A ground-state bootstrap for a spin-½ chain with XXZ, ZXZ and YY terms

Each site n ∈ ℤ has a spin ½, with Pauli matrices Xₙ, Yₙ, Zₙ, and

H = Σₙ [−XₙXₙ₊₁Zₙ₊₂ − 0.25 ZₙXₙ₊₁Zₙ₊₂ − YₙYₙ₊₁].

Without a trial state, bound ⟨XₙXₙ₊₁Zₙ₊₂⟩ and the energy per site, e, in every translation-invariant ground state.

Bounds are rounded outwards (lower ones down, upper ones up). Widths and percentages come from the printed bounds.

A ground state is stationary and no local operator A can lower its energy, so ⟨[H, A]⟩ = 0 and ⟨A†[H, A]⟩ ≥ 0. Here

[H, Xₙ] = 2i(Yₙ₋₁Zₙ + ZₙYₙ₊₁ − Xₙ₋₂Xₙ₋₁Yₙ − 0.25Zₙ₋₂Xₙ₋₁Yₙ − 0.25YₙXₙ₊₁Zₙ₊₂),
[H, Yₙ] = 2i(Xₙ₋₂Xₙ₋₁Xₙ + 0.25Zₙ₋₂Xₙ₋₁Xₙ − Xₙ₋₁ZₙZₙ₊₁ − 0.25Zₙ₋₁ZₙZₙ₊₁ + 0.25XₙXₙ₊₁Zₙ₊₂ − ZₙXₙ₊₁Zₙ₊₂),
[H, Zₙ] = 2i(−Yₙ₋₁Xₙ − XₙYₙ₊₁ + Xₙ₋₁YₙZₙ₊₁ + 0.25Zₙ₋₁YₙZₙ₊₁ + YₙXₙ₊₁Zₙ₊₂).

A semidefinite program over locally translation-invariant density matrices on three spins gives only ⟨XₙXₙ₊₁Zₙ₊₂⟩ ≥ −1. Each line adds one equation, or the real part of one inequality, rescaled and with its strings translated to the origin. It was picked for its gain and brevity, from up to 12 violated ones tried at that step. Its value at the previous optimum and the program's new bound follow.
- A = Y₁: ⟨4X₁X₂Z₃ + Z₁X₂Z₃⟩ ≥ 0 (was −4.00), and now ⟨XₙXₙ₊₁Zₙ₊₂⟩ ≥ −0.243.
- A = Y₁: ⟨4X₁X₂X₃ + X₁X₂Z₃ − 4X₁Z₂Z₃ + Z₁X₂X₃ − 4Z₁X₂Z₃ − Z₁Z₂Z₃⟩ = 0 (was −4.12), and still ⟨XₙXₙ₊₁Zₙ₊₂⟩ ≥ −0.243.
- A = 2X₁X₂ + 2X₁Z₂ + Z₁X₂: ⟨72Y₁Y₂ + 32Y₁Y₃ − 24X₁X₂X₃ + 78X₁X₂Z₃ − 8X₁Z₂Z₃ − 6Z₁X₂X₃ − 3Z₁X₂Z₃ − 10Z₁Z₂Z₃⟩ ≥ 0 (was −78.57), and now ⟨XₙXₙ₊₁Zₙ₊₂⟩ ≥ −0.139.
- A = Y₁ − iY₁Y₂: ⟨4X₁X₂X₃ − 21X₁X₂Z₃ − 4X₁Z₂Z₃ + Z₁X₂X₃ − Z₁X₂Z₃ − Z₁Z₂Z₃⟩ ≤ 0 (was 4.71), and now ⟨XₙXₙ₊₁Zₙ₊₂⟩ ≥ −0.001.

Starting afresh from e ≤ 2.031:
- A = 2Z₁ + iX₁Y₂: ⟨40Y₁Y₂ − 16Y₁Y₃ + 48X₁X₂Z₃ − 16X₁Z₂X₃ + 7Z₁X₂Z₃ − 4Z₁Z₂X₃ + 16Z₁Z₂Z₃⟩ ≥ 16 (was −136.28), and now e ≤ 0.154.
- A = X₁ − 2iZ₁Y₂: ⟨20Y₁Y₂ − 8Y₁Y₃ + 10X₁X₂Z₃ − 2X₁Z₂Z₃ + 5Z₁X₂Z₃⟩ ≥ 8 (was −15.93), and now e ≤ 0.001.
- A = 2X₁Z₂ + 2Z₁X₂ − Z₁Z₂: ⟨36Y₁Y₂ + 32Y₁Y₃ + 36X₁X₂Z₃ + 5Z₁X₂Z₃ − 14Z₁Z₂Z₃⟩ ≥ 0 (was −32.10), and now e ≤ −0.129.
The short conditions tried left ⟨XₙXₙ₊₁Zₙ₊₂⟩ ≤ 1 almost or wholly unchanged.

The state may be averaged over complex conjugation and over the Pauli strings that commute with H, which settles many equations. With the remaining ones that fit the window (for single strings A within it), and the inequalities of all A on k adjacent spins, the bounds are as follows. Widths are those of e, relative to the estimate |e| ≈ 1.22803 from the trial state below.

spins | k | equations | ⟨XₙXₙ₊₁Zₙ₊₂⟩ | e | width / |e| | time
3 | 2 | 1 | −0.001 to 1.000 | −2.031 to −0.333 | 138% | 0.07 s
4 | 2 | 1 | −0.001 to 0.708 | −1.354 to −0.333 | 83% | 0.09 s
5 | 3 | 2 | 0.180 to 0.561 | −1.354 to −0.703 | 53% | 0.3 s
6 | 4 | 28 | 0.265 to 0.526 | −1.354 to −0.880 | 39% | 5 s

A matrix-product state of bond dimension 32 has ⟨XₙXₙ₊₁Zₙ₊₂⟩ = 0.3688 and proves e ≤ −1.22803. On six spins:

conditions | ⟨XₙXₙ₊₁Zₙ₊₂⟩
equations only | −0.564 to 0.562
equations, k = 1 | −0.125 to 0.562
equations, k = 2 | −0.001 to 0.561
equations, k = 3 | 0.188 to 0.535
equations, k = 4 | 0.265 to 0.526
e ≤ −1.22803 only | 0.225 to 0.578
equations, k = 4, e ≤ −1.22803 | 0.326 to 0.517

The interval from commutators, of width 0.261, is 1.4 times narrower than the one from the trial energy, of width 0.353. On six spins positivity alone gives e ≥ −1.354, and commutators add nothing to these digits. Without a trial state, the best bounds are 0.265 ≤ ⟨XₙXₙ₊₁Zₙ₊₂⟩ ≤ 0.526 and −1.354 ≤ e ≤ −0.880. They come from the first table's row for six spins. The programs' certificates are not printed.